Diffusion coefficient of crowding-limited Kawasaki dynamics of a lattice gas with nearest-neighbour attraction

Each site of an infinite chain is empty (0) or holds a particle (1). Strings of adjacent sites change at these rates:
0100 ⇌ 0010: 1 both ways
0101 ⇌ 0011: 1/2 forward, 1/12 back
1100 ⇌ 1010: 1/12 forward, 1/2 back
1101 ⇌ 1011: 1/24 both ways
The equilibrium is a Markov chain along the line, in which 1 follows 0 with probability 1/3 and 0 follows 1 with probability 1/4. Particles are conserved, so there is no gap: if nothing else is conserved, hydrodynamics predicts that a wave of small wave number k relaxes at the rate Dk². Bound the Green–Kubo coefficient D.

Bounds are rounded outwards (lower ones down, upper ones up). Percentages come from the printed bounds, and the one after “at least” is rounded down.

The density is 4/7, and the particle number's variance per site is χ = (12/49)(17/12)/(7/12) = 204/343. By the Varadhan–Spohn formula, Dχ is the infimum of ΣPc(d + δG)². The sum is over the forward moves, of probability P, rate c and particle displacement d, and δG is the change in any weighted count G of local patterns. G = 0 gives Dχ ≤ (1/42) + (1/84)(1/2) + (1/14)(1/12) + (1/28)(1/24) = 25/672, so D ≤ 1225/19584.

Upper bounds. Let N count a pattern, with * for any site. Scaling one count optimally removes b²/A, where b = ΣPc·d·δG and A = ΣPc·δG². For G = N(1*11) − N(11*1), the flux Pc splits by (d, δG) as (1, −1): 5/672, (1, 0): 445/24192, (1, 1): 17/1728, (1, 2): 37/24192. The distinct gains from a pattern of up to 4 sites that contains no 0, alone or less its mirror image:
G | b | A | D ≤
N(1*11) | 11/4032 | 0.01109 | 0.06143
N(1*11) − N(11*1) | 11/2016 | 283/12096 | 0.06042

Lower bounds. Take other reversible rates a, of either sign, on the same moves, such that forward minus backward rates in a window equal h(window less its last site) − h(window less its first). Then ΣPa·δG = 0 for every G, and Cauchy–Schwarz gives Dχ ≥ (ΣPad)²/Σ(Pa²/c).
With each rule padded to 4 sites, take a = 20 for 0100→0010, 18 for 0101→0011, 3 for 1100→1010, 1 for 1101→1011. Then h = 20[*1*] − 17[*11] + 2[1*1] − 17[11*] + 15[111], where brackets test a pattern. So Dχ ≥ (79/84)²/(542/21), and D ≥ 0.05762.
With each rule padded to 6 sites, take a = 56 for 001000→000100, 54 for 001001→000101, 54 for 101000→100100, 52 for 101001→100101, 42 for 001010→000110, 48 for 001011→000111, 30 for 101010→100110, 36 for 101011→100111, 7 for 011000→010100, 5 for 011001→010101, 8 for 111000→110100, 6 for 111001→110101, 1 for 011010→010110, 2 for 011011→010111, 2 for 111010→110110, 3 for 111011→110111. Then h = 56[**1**] − 2[**1*1] − 49[**11*] + 3[**111] + 2[*1**1] + 12[*1*1*] − 8[*1*11] − 49[*11**] + 38[*111*] + 5[*1111] + 2[1**1*] − 2[1*1**] − 10[1*1*1] + 10[1*111] − 8[11*1*] + 5[11*11] + 3[111**] + 10[111*1] + 5[1111*] − 15[11111]. So Dχ ≥ (173/72)²/(17791/108), and D ≥ 0.05892.

Optimizing over all patterns, or all such rates, within a window:
sites | independent choices of a | D ≥ | D ≤ | seconds
2 | – | – | 0.06256 | <0.01
3 | – | – | 0.06256 | <0.01
4 | 2 | 0.05762 | 0.06042 | <0.01
5 | – | – | 0.05997 | 0.01
6 | 4 | 0.05893 | 0.05985 | 0.04
7 | – | – | 0.05981 | 0.3
8 | 10 | 0.05951 | 0.05979 | 0.8
10 | 32 | 0.05968 | – | 2

So 0.05968 ≤ D ≤ 0.05979, a width of 0.18% of the upper bound. The uncorrelated estimate G = 0 is too high by at least 4.6%.